One electron on the bare nuclei of C₃H₇PS (SMILES PC1(S)CC1)

The 12 nuclei of C₃H₇PS are fixed by this idealized Z-matrix, in bohr and degrees:
P1
C2 P1 3.5
S3 C2 3.3 P1 113
C4 C2 2.85 P1 117 S3 −145
C5 C4 2.85 C2 60 P1 −105
H6 P1 2.65 C2 98 S3 50
H7 P1 2.65 C2 98 S3 −45
H8 S3 2.55 C2 98 P1 65
H9 C4 2.05 C2 120 C5 105
H10 C4 2.05 C2 119 C5 −105
H11 C5 2.05 C2 119 C4 105
H12 C5 2.05 C2 120 C4 −105
One nonrelativistic electron in ℝ³ has H = −½Δ − Σ Zᵢ/rᵢ in atomic units. We enclose the deepest levels of this ion, C₃H₇PS⁵⁵⁺.

Bounds are rounded outwards (lower ones down, upper ones up). Percentages come from the printed numbers.

Near a nucleus Z, the other 11 attract by Φ + U₁ + U₂ + …, where the multipole Uₗ has the angular mean square (Mₗrˡ)²/(2l+1), so M₁ is the field. Its 1s level should be near e = −Z²/2 − Φ. Distances are shown rounded, but all sums use them unrounded.
P1: Φ = 6/3.5 + 16/5.67 + 6/5.42 + 6/5.37 + 2×1/2.65 + 1/5.92 + 1/5.63 + 1/7.22 + 1/7.16 + 1/5.55 ≈ 8.317, so e ≈ −120.817. The fields, 0.50 from S3, 0.49 from C2, 0.21 from C5, 0.20 from C4 and 7 more, combine to M₁ = 1.35; M₂ = 0.197 and M₃ = 0.063.
S3: Φ = 15/5.67 + 6/3.3 + 6/5.32 + 6/5.39 + 2×1/5.70 + 1/5.61 + 1/2.55 + 1/7.06 + 1/5.59 + 1/7.14 ≈ 8.086, so e ≈ −136.086. The fields, 0.55 from C2, 0.47 from P1, 0.21 from C4, 0.21 from C5 and 7 more, combine to M₁ = 1.42; M₂ = 0.245 and M₃ = 0.068.

Cutting space into disjoint balls and their exterior, with Neumann conditions, lowers every level. For a nucleus alone in a ball of radius d, the slopes of hydrogen's regular s and p solutions at Zd give floors, in units of Z²: S (d = 0.9) has its first two levels above −0.501×256 and −0.127×256; P (d = 1) has its first two levels above −0.501×225 and −0.126×225; C (d = 0.7) has no level under −0.522×36; H (d = 0.6) has no level under −2.557. In S3's ball the others attract by at most Σ Z/(distance − 0.9) ≈ 15/4.77 + 6/2.4 + 6/4.42 + 6/4.49 + 2×1/4.80 + 1/4.71 + 1/1.65 + 1/6.16 + 1/4.69 + 1/6.24, which rounds up to 10.2. The exterior's potential is harmonic, so it is lowest on some ball's surface. For each ball, here are that attraction, the floors under its first two levels, and the floor under the potential on its surface.
ball | others | first | second | surface
P1 | 10.8 | −123.6 | −39.2 | −25.8
C2 | 19.0 | −37.8 | – | −27.6
S3 | 10.2 | −138.5 | −42.8 | −28.0
C4, C5 | 14.8 | −33.6 | – | −23.4
H8 (the worst H) | 15.7 | −18.3 | – | −17.4
So at most 2 levels lie under ρ = −42.8, set by S3's second level, and the ground energy is at least −138.5, against −1568 for the united atom. The balls tried give no ρ a full hartree above the 1s levels of C, so those aren't enclosed.

With that count, Temple's lower bound lies about σ²/(−42.8 − e) under the energy of a trial function with variance σ². A plain 1s has σ² ≈ M₁²/Z² + 9M₂²/2Z⁴ + 45M₃²/Z⁶. The factor 1 + Σ Uₗ(1/(lZ²) + r/((l+1)Z)), over l ≤ L, cancels those multipoles and gains about 9M₁²/4Z⁴ + 15M₂²/2Z⁶ + 525M₃²/8Z⁸.
P1: σ² ≈ 1.35²/225 + 0.197²/11250 + 0.063²/253125 ≈ 0.0081, and with every remainder bounded it is at most 0.0082, costing 0.0082/78.0 = 0.00011. Polarizing gains 8.1×10⁻⁵ + 2.6×10⁻⁸ + 1.0×10⁻¹⁰, and leaves σ² ≤ 4.1×10⁻⁶, 6.6×10⁻⁸, 4.8×10⁻⁸ for L = 1, 2, 3.
S3: σ² ≈ 1.42²/256 + 0.245²/14564 + 0.068²/372827 ≈ 0.0079, and with every remainder bounded it is at most 0.0079, costing 0.0079/93.3 = 8.5×10⁻⁵. Polarizing gains 6.9×10⁻⁵ + 2.7×10⁻⁸ + 7.1×10⁻¹¹, and leaves σ² ≤ 4.7×10⁻⁶, 4.8×10⁻⁸, 3.5×10⁻⁸ for L = 1, 2, 3.

Lehmann's method treats the 2 functions together: if (H−λ)(H−ρ) is negative on the span of m of them, m levels lie between λ and ρ. Terms between sites are bounded by Cauchy–Schwarz. This and Ritz's upper bounds take 0.2 s of interval arithmetic. The table has each level's enclosure without polarization, its widths before rounding as L grows, and the best enclosure.
level | near | L=0 | widths at L=1, 2, 3 | best | width/Φ
1 | S3 | [−136.085916, −136.085831] | 5×10⁻⁸, 5×10⁻¹⁰, 3×10⁻¹⁰ | [−136.085900319, −136.085900318] | 1×10⁻⁸%
2 | P1 | [−120.81759, −120.81747] | 5×10⁻⁸, 8×10⁻¹⁰, 5×10⁻¹⁰ | [−120.817558673, −120.817558672] | 1×10⁻⁸%

To more digits P1's e is in [−120.8174772, −120.8174771], so level 2 lies between 8.14×10⁻⁵ and 8.16×10⁻⁵ below it. The balls' −138.5 was 1.8% too low.